Bose–Bose mixture on the stacked triangular lattice at filling 1/2 + 1/2

Each site of the infinite stacked triangular lattice (triangular layers directly above one another) holds any number of bosons a and b, with n = n_a + n_b. A site has 6 in-plane bonds and 2 interlayer bonds.
H = −Σ_in-plane K_ij − ½ Σ_interlayer K_ij + Σ u_i, with K_ij = a_i†a_j + b_i†b_j + h.c. and u = 20n_a(n_a − 1) + 20n_b(n_b − 1) + 30n_a n_b.
Bound e, the lowest energy per site at mean density ⟨n_a⟩ = 1/2 and ⟨n_b⟩ = 1/2.

Bounds and percentage ranges are rounded outwards (lower ends down, upper ends up). Gaps and other percentages come from the printed numbers.

Anderson's bound writes H as a sum of overlapping cluster Hamiltonians h, each at least its lowest level. A chemical potential handles the density: replacing u by v = u − 1.5n shifts e by −1.5. Each h conserves N = Σ n, so small N can be diagonalized (levels at or near the minimum are rounded down, to certified floors). For the tail of large N, h is bounded by a sum of one-site floors, since ±K_ij ≤ n_i + n_j, and minimizing over the composition gives u ≥ (35/2)n² − 20n.
An in-plane bond has h = −K₁₂ + (1/7)(v₁ + v₂). On |a, b⟩, |ab, 0⟩ (symmetrized) it is [−3/7, −2; −2, 27/7]. For N = 0…2 the lowest levels, with their (N_a, N_b), are 0, −1.214 (1, 0), −1.2169 (1, 1). For whole n the floor is 2.5n² − (57/14)n ≥ 3n − 32/7 on each end, so h ≥ 3N − 64/7, which is at least −0.1429 from N = 3 on.
An interlayer bond has 1/2 times the h of an in-plane bond.
So e ≥ 1.5 + 3 × (−1.2169) − 0.6085 ≥ −2.760.

Trial states bound e from above. The best Gutzwiller product of one-site states that was found has probabilities P(0), P(1), … ≈ 0.049, 0.903, 0.048, <0.001, … with |⟨a⟩| = 0.36 and |⟨b⟩| = 0.36. From its unrounded amplitudes, on-site energy 1.608 and hopping −1.773 give, allowing 0.001 for rounding errors, e ≤ −0.164. Products of clusters of 2 sites, holding 1/6 of the in-plane bonds, give −0.199. Those of 3 sites, holding 1/3 of the in-plane bonds, give −0.241. A pair gas starts from n = 1 everywhere, each boson in the same superposition, with energy 0. Exciting a bond to the normalized first-order correction to its two sites costs Δ = 33.6, with matrix element τ = 1.4√2 and 0.7√2 on in-plane and interlayer bonds. Let ψ be the square root of a distribution that excites disjoint bonds with weight y² each, y = 0.057 and 0.028. As ψ ≥ 0 and no off-diagonal element of H is positive, other hops can be dropped, and a bond that is excited with probability w adds at most w(Δ − 2τ/y). The monomer–dimer recursion gives w ≥ 0.003128 and 0.0007530. With 3 and 1 bonds per site that adds at most −0.364, so e ≤ −0.364.

In the table, a cluster's bonds first have equal weights within a class, each with its share of its ends. Then each u, n_a, n_b and bond gets its own weight. The chemical potential is optimized for every entry. Sectors up to the listed N (lower for a row's smaller clusters) are certified one by one, on symmetric states, which hold the lowest level by Perron–Frobenius. Gaps from the reweighted bounds to −0.364 are relative to T = 0.705, the size of the retained hopping energy in the pair gas.
clusters | sites | N ≤ | states in the largest sector | e ≥ (equal) | e ≥ (reweighted) | gap | seconds
bonds | 2, 2 | 18 | 50 | −2.760 | −2.760 | 340% | 2
pairs of adjacent bonds of one class | 3, 3 | 6 | 52 | −1.947 | −1.826 | 207% | 0.5
triangles + interlayer bonds | 3, 2 | 6 | 19 | −1.948 | −1.947 | 225% | 0.2
two triangles on one bond + interlayer bonds | 4, 2 | 8 | 349 | −1.684 | −1.640 | 181% | 1

Once averaged over the lattice's symmetries, a state has the same ⟨n⟩, ⟨u⟩ and ⟨K⟩ throughout each class, and reweighting exploits that. The optimum of the equally weighted two triangles on one bond + interlayer bonds has these uncertified averages:
part | averages | its best share of the class's u or K
α: 2 sites of degree 2 | ⟨n⟩ = 1.00, ⟨u⟩ = 1.54 | 0.16
β: 2 sites of degree 3 | ⟨n⟩ = 1.00, ⟨u⟩ = 1.87 | 0.69
4 in-plane bonds α–β | ⟨K⟩ = 0.93 | 0.67
1 in-plane bond β–β | ⟨K⟩ = 0.93 | 0.33
γ: 2 sites of degree 1 | ⟨n⟩ = 1.00, ⟨u⟩ = 2.02 | 0.15
1 interlayer bond γ–γ | ⟨K⟩ = 1.36 | 1.00
After reweighting, ⟨u⟩ = 1.82 on sites, ⟨K⟩ = 0.94 on in-plane bonds and ⟨K⟩ = 1.31 on interlayer bonds. Leaving the weights of n, of u or of the bonds unoptimized gives −1.666, −1.684 or −1.662. With all weights free, also making equivalent sites agree on every P(n) up to n = 4 gives −1.615. Thus −1.615 ≤ e ≤ −0.364, and the Gutzwiller bound is too high by 28% to 206% of T.

With the hopping scaled by s, using reweighted two triangles on one bond + interlayer bonds:
s | e ≥ | Gutzwiller e ≤
1/4 | −0.086 | 0.000
1/2 | −0.371 | 0.000
3/4 | −0.887 | 0.000
5/4 | −2.605 | −0.811
3/2 | −3.738 | −1.739
2 | −6.348 | −4.058
As e is concave in s, the true hopping energy at s = 1 is at least (−6.348 + 0.364)/1 = −5.984 and at most (−0.364 + 0.086)/0.75 < −0.370.